Consistent marginals for the compass ladder in a field

Each cell n ∈ ℤ has two spins ½, with Pauli matrices (Xₙ, Yₙ, Zₙ) and (X′ₙ, Y′ₙ, Z′ₙ), and

H = Σₙ [−XₙXₙ₊₁ − X′ₙX′ₙ₊₁ + ZₙZ′ₙ − Zₙ − Z′ₙ].

Bound the ground-state energy per cell, e, by requiring a cluster's density matrix to look translation invariant.

Gaps and percentages come from the printed, rounded numbers, unless stated otherwise.

On the consecutive sites 1, 1′, 2, 2′, 3, 3′ (written 1…3′), sharing each term equally among its copies gives

K = −(1/2) (X₁X₂ + X₂X₃ + X′₁X′₂ + X′₂X′₃) + (1/3) (Z₁Z′₁ + Z₂Z′₂ + Z₃Z′₃) − (1/3) (Z₁ + Z₂ + Z₃ + Z′₁ + Z′₂ + Z′₃),

whose translates add up to H. The sectors of K begin at −2.4993 for even parity of the number of steps down from all spins up and −2.458 for odd. So e ≥ −2.4993 (bounds are verified and rounded outwards). Averaged over translations, the true state has the same reduced density matrix (marginal) on sites 1…2′ and on 2…3′, and minimizing ⟨K⟩ under that condition raises the bound to −2.4805. To see what matters, each row below requires one more operator to have the same mean on all its copies in the cluster. Each was picked for its gain and simplicity, from up to 13 tried at that step.

operator | copies' means in the previous optimal density matrix | e ≥ | part of the full gain so far | lost if only this row is dropped (from unrounded values)
XₙZ′ₙXₙ₊₁ | 0.47, 0.36 | −2.4929 | 34% | 2%
Zₙ | 0.46, 0.34, 0.42 | −2.4874 | 63% | 27%
XₙXₙ₊₁Z′ₙ₊₁ | 0.398, 0.465 | −2.4846 | 78% | 1%
ZₙZ′ₙ | −0.055, 0.002, −0.055 | −2.4827 | 88% | 16%
Z′ₙ | 0.380, 0.370, 0.380 | −2.4815 | 95% | 11%
XₙX′ₙYₙ₊₁Y′ₙ₊₁ | 0.156, 0.142 | −2.4805 | 100% | 5%

The multipliers of these conditions add terms that cancel between translates. Rounded, they give the certificate

K′ = −0.5 X₁X₂ − 0.5 X₂X₃ − 0.5 X′₁X′₂ − 0.5 X′₂X′₃ + 0.2 Z₁Z′₁ + 0.7 Z₂Z′₂ + 0.1 Z₃Z′₃ − 0.2 Z₁ − 0.65 Z₂ − 0.15 Z₃ − 0.1 Z′₁ − 0.7 Z′₂ − 0.2 Z′₃ − 0.1 X₁Z′₁X₂ + 0.1 X₂Z′₂X₃ − 0.1 X₁X₂Z′₂ + 0.1 X₂X₃Z′₃ + 0.15 X₁X′₁Y₂Y′₂ − 0.15 X₂X′₂Y₃Y′₃.

The sectors of K′ begin at −2.4816 for even parity and −2.460 for odd. So e ≥ −2.4816. The last row's −2.4805 uses the multipliers before rounding, in a separate certificate.

Matrix-product states of bond dimension χ give e ≤ −2.431 (χ = 2) and −2.435 (χ = 4 to 32). The best product state found has −2.333, so the correlation energy is about 0.102. The table's three lower bounds impose no condition, equal means for the terms of H, and equal marginals. The gap from the third to −2.435 is given relative to the correlation energy.

best cluster tried of each length | states | no condition | terms of H | marginals | gap | time
1…2′ | 16 | −2.604 | −2.604 | −2.604 | 166% | 0.4 s
1…3 | 32 | −2.628 | −2.540 | −2.536 | 99% | 0.03 s
1…3′ | 64 | −2.4993 | −2.4815 | −2.4805 | 45% | 0.05 s
1…4 | 128 | −2.531 | −2.470 | −2.457 | 22% | 0.1 s
1…4′ | 256 | −2.476 | −2.456 | −2.455 | 20% | 0.9 s

Hence −2.455 ≤ e ≤ −2.435. The lower bound comes from the marginals on sites 1…4′, by a separate certificate that is not printed. On sites 1…4′, operators outside H close 5% of the gap left at −2.456.

uncertified mean | optimum on 6 spins | on 8 | trial state
XₙXₙ₊₁ | 0.848 | 0.848 | 0.856
X′ₙX′ₙ₊₁ | 0.848 | 0.848 | 0.856
ZₙZ′ₙ | −0.027 | −0.064 | −0.088
Zₙ | 0.378 | 0.347 | 0.318
Z′ₙ | 0.378 | 0.347 | 0.318
XₙZ′ₙXₙ₊₁ | 0.421 | 0.387 | 0.350
XₙXₙ₊₁Z′ₙ₊₁ | 0.421 | 0.387 | 0.350
XₙX′ₙYₙ₊₁Y′ₙ₊₁ | 0.152 | 0.175 | 0.179

The optimum has entropy under 0.01 bits on sites 1…3′ but 1.76 on 1…2′, a drop that no translation-invariant state can have. On 1…4′ the drop is 1.8 bits.

With coefficient g on O = Zₙ + Z′ₙ, equal marginals within sites 1…4 and freshly optimized trial states with χ ≤ 16 give:

g | e ≥ | e ≤ | product state | gap | ⟨O⟩ at the optimum | in the trial state
−0.25 | −2.1532 | −2.1457 | −2.0208 | 6.0% | 0.141 | 0.150
−0.5 | −2.2081 | −2.2023 | −2.0833 | 4.9% | 0.302 | 0.304
−1 | −2.457 | −2.435 | −2.333 | 22% | 0.713 | 0.637
−1.5 | −2.920 | −2.849 | −2.750 | 72% | 1.129 | 1.034
−2 | −3.580 | −3.494 | −3.333 | 53% | 1.492 | 1.539